Fermions at fillings 2/7, 1/2 and 3/5 of the lowest Landau level, with V₁ = 1, V₃ = 1, V₅ = 0.2 and V₇ = 0.5

Spin-polarized fermions on the infinite plane are confined to the lowest Landau level, with ν particles per flux quantum. A pair with relative angular momentum m costs Vₘ, with V₁ = 1, V₃ = 1, V₅ = 0.2 and V₇ = 0.5, and all others zero. We bound e, the least energy per particle, in this projected model.

Bounds are rounded outwards: lower ones down, and upper ones (the trial states' energies) up. Gaps and percentages come from the printed numbers.

The guiding centres Rⱼ have a structure factor s = ⟨|Σⱼ exp(ik·Rⱼ)|²⟩/N ≥ 0, averaged over angles and without the mean density's peak. Write x = k² and [f] = ∫s f exp(−x/2) dx. A particle has on average aₘ = 2ν − 2(−1)ᵐ + [Lₘ] ≥ 0 partners of relative angular momentum m, with Laguerre's Lₘ(x). The statistics make aₘ = 0 for even m. Pairs of holes can't be negative in number either, so aₘ ≥ 8 − 4/ν for odd m. With U = L₁ + L₃ + 0.2L₅ + 0.5L₇ = 27/10 − (17/2)x + (31/4)x² − (41/12)x³ + (37/48)x⁴ − (107/1200)x⁵ + (7/1440)x⁶ − (1/10080)x⁷, e = ½ΣVₘaₘ = 2.7ν + 2.7 + [U]/2. Since s ≥ 0, any W ≤ U has [W] ≤ [U]. A certificate is a W whose moment the constraints bound from below. Interval arithmetic proves each inequality for all x > 0.

Those are the pair constraints. For three-fermion operators O, ⟨O†O + OO†⟩ ≥ 0 gives matrix conditions on the same unknowns. T2 is for a pair with odd m and a hole with angular momentum j about it, up to some m + j. Its diagonal is aₘ/4 + [ψ] ≥ 1, where ψ = 2(i!/(i + l)!) xˡ Lᵢ⁽ˡ⁾(x)² exp(−x/2), i = min(m, j) and l = |m − j|. T1 is for three particles, up to some total angular momentum, and starts with 3a₁ + a₃ ≥ 16 − 16/(3ν).

ν = 2/7. Use T2 for m = 3 and j = 6, with ψ = (1/60)x³(20 − 15x + 3x² − (1/6)x³)² exp(−x/2). The optimum with pair constraints alone violates it, with a₃/4 + [ψ] = 0.890.
W = −1.4763L₀ − 0.7268L₂ + 0.516975L₃ − 0.3499L₄ − 0.134L₆ + 0.421L₇ − 0.0287L₈ + 0.0049L₁₀ + 0.0018L₁₁ + 0.0803ψ = −1.771025 − 0.679925x + 5.071625x²/2 − 10.450175x³/6 + 11.9891x⁴/24 − 8.4962x⁵/120 + 3.87x⁶/720 − 1.3734x⁷/5040 + 0.4888x⁸/40320 − 0.148x⁹/362880 + 0.0247x¹⁰/3628800 − 0.0018x¹¹/39916800 + 0.0803ψ ≤ U

x | 0.5 | 1 | 1.7 | 4.5 | 8.8 | 15
U | 0.006 | −0.780 | −0.853 | −1.745 | −31.17 | −179
W | −1.643 | −1.173 | −0.853 | −1.746 | −31.17 | −182

So [W] = −7.22085 + 3.54205ν + 0.4969a₃ + 0.421a₇ + 0.0018a₁₁ + 0.0803(a₃/4 + [ψ] − 1), and e ≥ 243/70 − 869237/280000 = 102763/280000.

ν = 1/2. Use T2 for m = 1 and j = 1, with ψ = 2(1 − x)² exp(−x/2). The optimum with pair constraints alone violates it, with a₁/4 + [ψ] = 0.980.
W = −1.288L₀ + 1.29375L₁ − 0.583L₂ + 0.306L₃ − 0.457L₄ − 0.078L₆ + 0.5L₇ + 1.503ψ = −0.30625 − 2.24975x + 6.923x²/2 − 14.418x³/6 + 15.873x⁴/24 − 10.032x⁵/120 + 3.422x⁶/720 − 0.5x⁷/5040 + 1.503ψ ≤ U

x | 0.5 | 1 | 1.7 | 4 | 8.7 | 15
U | 0.006 | −0.780 | −0.853 | −1.654 | −29.06 | −179
W | −0.242 | −0.915 | −0.856 | −2.504 | −29.09 | −180

So [W] = −5.57025 + 0.5a₇ + 1.503(a₁/4 + [ψ] − 1) + 0.306(3a₁ + a₃ − 16/3), and e ≥ 4.05 − 2.785125 = 1.264875.

ν = 3/5.
W = −1.73L₀ − 0.83L₂ + 0.4L₃ − 0.41L₄ − 0.1L₆ + 0.5L₇ = −2.17 − 0.8x + 6.91x²/2 − 14.26x³/6 + 15.59x⁴/24 − 9.9x⁵/120 + 3.4x⁶/720 − 0.5x⁷/5040 ≤ U

x | 0.5 | 1 | 1.7 | 4 | 7.3 | 10 | 15.2
U | 0.006 | −0.780 | −0.853 | −1.654 | −8.896 | −63.25 | −181
W | −1.965 | −1.320 | −0.858 | −2.667 | −9.002 | −65.34 | −185

So [W] = −4.136 + 0.4(a₃ − 4/3) + 0.5(a₇ − 4/3), and e ≥ 4.32 − 2.068 = 2.252.

Upper bounds come from Hartree–Fock states. Uniform occupation gives 2νΣVₘ, and each density wave adds its direct energy less its exchange. Laughlin's 1/p state has aₘ = 0 for m < p, so its energy is at most the largest that the constraints then allow. One crystal that converged poorly is left out.

State | ν = 2/7 | ν = 1/2 | ν = 3/5
uniform occupation | 1.543 | 2.70 | 3.24
stripes | 1.037 (period 6.3) | 2.28 (period 6.1) | 2.93 (period 6.1)
triangular Wigner crystal | 1.120 | 2.44 | 3.02 (of holes)
triangular crystal of 2-particle bubbles | 0.928 | 2.40 | 2.92 (of holes)
triangular crystal of 3-particle bubbles | 1.148 | 2.33 | 2.92 (of holes)
Laughlin fluid | 2.361 (1/3 with quasiholes) | – | –
triangular crystal of 4-particle bubbles | – | 2.32 | 2.99 (of holes)
domains of Laughlin's 1/3 and 2/3 | – | 3.38 | 3.72

Optimized lower bounds follow, first from the pair constraints up to a given m, and last with one group of them left out.

Constraints | ν = 2/7 | ν = 1/2 | ν = 3/5 | Time
m ≤ 7 | 0.160 | 1.19 | 2.26 | 0.03 s
m ≤ 11 | 0.344 | 1.30 | 2.36 | 0.05 s
m ≤ 15 | 0.361 | 1.31 | 2.37 | 0.07 s
m ≤ 19 | 0.365 | 1.33 | 2.37 | 0.09 s
pairs and T1 to 15 | 0.365 | 1.80 | 2.42 | 0.2 s
pairs and T2 to 4 | 0.365 | 1.37 | 2.37 | 0.1 s
pairs and T2 to 10 | 0.403 | 1.71 | 2.45 | 0.5 s
pairs and T1 to 15 and T2 to 16 | 0.438 | 1.82 | 2.51 | 1.4 s
m ≤ 19 without aₘ ≥ 0 | −0.655 | 1.16 | 2.37 | –
m ≤ 19 without hole pairs | – | – | 2.00 | –

With gaps relative to the best trial energy:
At ν = 2/7, 0.438 ≤ e ≤ 0.928 (53%); T1 and T2 close 13% of the gap that pairs leave.
At ν = 1/2, 1.82 ≤ e ≤ 2.28 (20%); T1 and T2 close 52% of the gap that pairs leave.
At ν = 3/5, 2.51 ≤ e ≤ 2.92 (14%); T1 and T2 close 25% of the gap that pairs leave.

The first amplitudes at the relaxations' optima are uncertified, and 0 means under 0.0005.

m | 1 | 3 | 5 | 7
ν = 2/7: aₘ with pair constraints | 0.18 | 0 | 2.74 | 0
with T1 and T2 | 0.35 | 0 | 2.65 | 0
in the best trial state | 1.01 | 0.15 | 0.61 | 1.16
ν = 1/2: aₘ with pair constraints | 1.80 | 0 | 4.36 | 0
with T1 and T2 | 1.73 | 0.73 | 3.00 | 1.17
in the best trial state | 1.93 | 1.28 | 1.64 | 2.00
ν = 3/5: aₘ with pair constraints | 2.04 | 1.33 | 3.58 | 1.33
with T1 and T2 | 2.21 | 1.40 | 3.32 | 1.51
in the best trial state | 2.10 | 1.90 | 2.46 | 2.70